Necessary and sufficient conditions for the finite-range well r⁴(1 − r³) to bind

In the continuum in three dimensions, H = −∇² − g v(r) (ħ = 1, mass ½), with v(r) = r⁴(1 − r³) for r < 1 and v = 0 beyond. For angular momenta ℓ = 0, 1, 3, 4, 5, 7 and 8, bound the coupling at which the first bound state appears.

Bounds and their coefficients are rounded outwards (lower bounds down, sufficient couplings up). The table of lower bounds and the errors come from the printed numbers.

With t = ln r and λ = ℓ + ½, a sector binds exactly when some w(t), which stands for √r times the radial function, has ∫(w′² + λ²w²) dt < g∫q w² dt, where q = r²v. Hölder's inequality and the sharp Sobolev inequality on the line then require g^p I(p) ≥ C(2λ)^(2p−1), with I(p) = ∫q^p dt and C = p^p Γ(p)²/((p − 1)^(p−1) Γ(2p)) (Glaser–Martin–Grosse–Thirring). p = 1 is Bargmann's condition.

I(1) = ∫₀¹ [r⁵ − r⁸] dr = 1/6 − 1/9 = 1/18 ≈ 0.0555556, so g ≥ 36λ
I(5/4) ≈ 0.0302691, so g ≥ 42.321λ^(6/5)
I(3/2) ≈ 0.0169312, so g ≥ 38.730λ^(4/3)
I(2) = ∫₀¹ [r¹¹ − 2r¹⁴ + r¹⁷] dr = 1/12 − 2/15 + 1/18 = 1/180 ≈ 0.00555556, so g ≥ 30.983λ^(3/2)
I(3) = ∫₀¹ [r¹⁷ − 3r²⁰ + 3r²³ − r²⁶] dr = 1/18 − 1/7 + 1/8 − 1/27 = 1/1512 ≈ 0.000661376, so g ≥ 22.162λ^(5/3)
I(4) = ∫₀¹ [r²³ − 4r²⁶ + 6r²⁹ − 4r³² + r³⁵] dr = 1/24 − 4/27 + 1/5 − 4/33 + 1/36 = 1/11880 ≈ 0.0000841751, so g ≥ 17.914λ^(7/4)
I(6) = ∫₀¹ [r³⁵ − 6r³⁸ + 15r⁴¹ − 20r⁴⁴ + 15r⁴⁷ − 6r⁵⁰ + r⁵³] dr = 1/36 − 2/13 + 5/14 − 4/9 + 5/16 − 2/17 + 1/54 = 1/668304 ≈ 1.49633×10⁻⁶, so g ≥ 13.950λ^(11/6)
p → ∞ is Hardy's bound. q peaks at r ≈ 0.874, where dq/dr = 6r⁵ − 9r⁸ vanishes, and q ≤ 4/27 gives g ≥ 27λ²/4.

The resulting lower bounds on g are:
ℓ | p = 1 | 5/4 | 3/2 | 2 | 3 | 4 | 6 | ∞
0 | 18.0 | 18.4 | 15.3 | 10.9 | 6.98 | 5.32 | 3.91 | 1.68
1 | 54.0 | 68.8 | 66.5 | 56.9 | 43.5 | 36.4 | 29.3 | 15.1
3 | 126 | 190 | 205.8 | 202 | 178 | 160 | 138 | 82.6
4 | 162 | 257 | 287 | 295.7 | 271 | 249 | 219 | 136
5 | 198 | 327 | 376 | 399 | 379 | 353 | 317 | 204
7 | 270 | 474 | 568 | 636 | 636 | 608 | 560 | 379
8 | 306 | 551 | 671 | 767 | 784 | 758 | 705 | 487

Martin's s-wave condition is g² ∫v dr ∫r²v dr ≥ 1. Here ∫v dr = 1/5 − 1/8 = 3/40 = 0.075 and ∫r²v dr = 1/7 − 1/10 = 3/70 ≈ 0.0428571, so g ≥ 17.6.

Any trial w gives a sufficient coupling, the left side's integral over the right's. Calogero's has a kink at r = R, and the Sobolev optimizers are smooth.
ℓ = 0: √min(r/R, R/r) with R = 0.8 gives 1/0.048376, or 20.68. √sech(ln(r/0.76)) gives (3π/8)/0.0545359, or 21.7.
ℓ = 1: min(r/R, R/r)^(3/2) with R = 0.81 gives 3/0.038319, or 78.3. √sech(3 ln(r/0.78)) gives (9π/8)/0.0492177, or 71.9.
ℓ = 3: min(r/R, R/r)^(7/2) with R = 0.83 gives 7/0.026835, or 261. √sech(7 ln(r/0.81)) gives (21π/8)/0.0381840, or 216.0.
ℓ = 4: min(r/R, R/r)^(9/2) with R = 0.84 gives 9/0.023243, or 388. sech(9 ln(r/0.81)/2) gives 12/0.0389264, or 308.3.
ℓ = 5: min(r/R, R/r)^(11/2) with R = 0.84 gives 11/0.020481, or 538. sech(11 ln(r/0.82)/2) gives (44/3)/0.0354501, or 413.8.
ℓ = 7: min(r/R, R/r)^(15/2) with R = 0.85 gives 15/0.016464, or 912. sech(15 ln(r/0.83)/2) gives 20/0.0298044, or 671.1.
ℓ = 8: min(r/R, R/r)^(17/2) with R = 0.86 gives 17/0.014930, or 1139. sech²(17 ln(r/0.82)/4) gives (136/5)/0.0332545, or 818.

A validated node count gives the true thresholds, and relative errors are measured from the middle of its interval. The table has them for the better upper bound and for the best finite p above. Its last columns share out the latter's loss, unless that is negligible, between the two inequalities, in the true state (uncertified).
ℓ | between | upper bound's error | p | its error | Hölder's share | Sobolev's
0 | 19.874 and 19.875 | 4.1% | 5/4 | 7.4% | 80% | 20%
1 | 70.53 and 70.54 | 1.9% | 5/4 | 2.5% | 85% | 15%
3 | 213.71 and 213.72 | 1.1% | 3/2 | 3.7% | 79% | 21%
4 | 305.71 and 305.72 | 0.85% | 2 | 3.3% | 82% | 18%
5 | 411.15 and 411.16 | 0.64% | 2 | 3.0% | 83% | 17%
7 | 662.17 and 662.18 | 1.3% | 3 | 4.0% | 72% | 28%
8 | 807.6 and 807.7 | 1.3% | 3 | 2.9% | 74% | 26%